The low levels of HeH₄⁵⁺ as a bow tie

Nucleus 1 (charge 2) is at (0,0,0); nuclei 2,3 (charge 1) are at height z = 1.5, 1.25 from the z axis, at azimuths 0° and 180°; nuclei 4,5 (charge 1) are at height z = −1.5, 1.25 from the z axis, at azimuths 0° and 180°. They are held fixed. An electron in ℝ³, at distances r₁, …, r₅ from them, has H = −½Δ − 2/r₁ − 1/r₂ − 1/r₃ − 1/r₄ − 1/r₅ in atomic units. Which levels lie below −1.805, and in what order?

Bounds are rounded outwards (lower ones down, upper ones up). Gaps come from the printed bounds.

The point group D₂h makes the sites within {2–5} equivalent. Its 8 symmetry sectors are named here by a function that belongs to each, about the centroid, (s) being the invariant one. The second level of (s) is called 2(s). One s orbital on each of the 5 sites spans 2×(s), (x), (z) and (xz), and the 15 p orbitals span 2×(s), 3×(x), 2×(y), 3×(z), (xy), 2×(xz), (yz) and (xyz).

The table gives the distances Rᵢⱼ and, from their unrounded values, the potential of the other charges Zⱼ and ⟨H⟩ (rounded up) in each nucleus's own 1s orbital.
site | to 1 | to 2 | to 3 | to 4 | to 5 | Σ Zⱼ/Rᵢⱼ | 1s energy
1 | 0 | 1.95 | 1.95 | 1.95 | 1.95 | 2.05 | −4.04
2 | 1.95 | 0 | 2.5 | 3 | 3.91 | 2.01 | −2.43

By Birman–Schwinger, the levels below −(1.9)²/2 are as many as the eigenvalues above 1.9 of Σ ZᵢPᵢₙ/n, where Zᵢ is site i's charge and Pᵢₙ projects on its shell n of Sturmians (hydrogen orbitals with exponent 1.9) in the inner product of −½Δ + 1.805. Past shell N, replacing 1/n by 0 can only lower that count, and by 1/(N+1) only raise it. The larger count is finite once 6/(N+1) < 1.9, from N = 3 on. Interval arithmetic gives these numbers of levels in each sector, and of states in all:
N | (s) | (x) | (y) | (z) | (xz) | others | states | time
2 | ≥1 | ≥0 | ≥0 | ≥0 | ≥0 | ≥0 | ≥1 | 8 ms
3 | 1–4 | 0–2 | 0–1 | 1–2 | 0–1 | 0 | 2–10 | 30 ms
4 | 1–2 | 1 | 1 | 1 | 0–1 | 0 | 4–6 | 40 ms
6 | 2 | 1 | 1 | 1 | 1 | 0 | 6 | 60 ms
So exactly 6 states, not counting spin, lie below −1.805.

Moving the exponent from 1.9 until a count changes encloses each level E.
level | N=4 (70 ms) | N=8 (0.2 s) | N=16 (5.4 s) | functions | last gap/(−E)
1(s) | [−4.30, −3.63] | [−4.091, −3.999] | [−4.060, −4.044] | 1056 | 0.4%
2(s) | [−2.60, −1.77] | [−2.379, −2.301] | [−2.354, −2.340] | 1056 | 0.6%
1(x) | [−2.59, −2.16] | [−2.499, −2.476] | [−2.4919, −2.4890] | 1020 | 0.1%
1(y) | [−2.17, −1.92] | [−2.1286, −2.1222] | [−2.12722, −2.12681] | 884 | 0.02%
1(z) | [−2.70, −2.23] | [−2.613, −2.591] | [−2.6056, −2.6028] | 1020 | 0.1%
1(xz) | [−2.30, −1.51] | [−2.10, −2.05] | [−2.0844, −2.0776] | 984 | 0.3%
Of 14 pairs of levels in different sectors, these columns order 5, 14 and 14. N = 16 proves 1(s) < 1(z) < 1(x) < 2(s) < 1(y) < 1(xz).

The first excitation, to 1(z), costs between 1.43 and 1.46.

With all lengths times 2, N = 16 gives 1(s) in [−3.051, −2.987], 1(z) in [−1.6442, −1.6382], 1(x) in [−1.6042, −1.5977], 2(s) in [−1.624, −1.606], 1(y) in [−1.4459, −1.4439] and 1(xz) in [−1.504, −1.489]. So on the way 1(x) crosses 2(s) and 1(y) crosses 1(xz).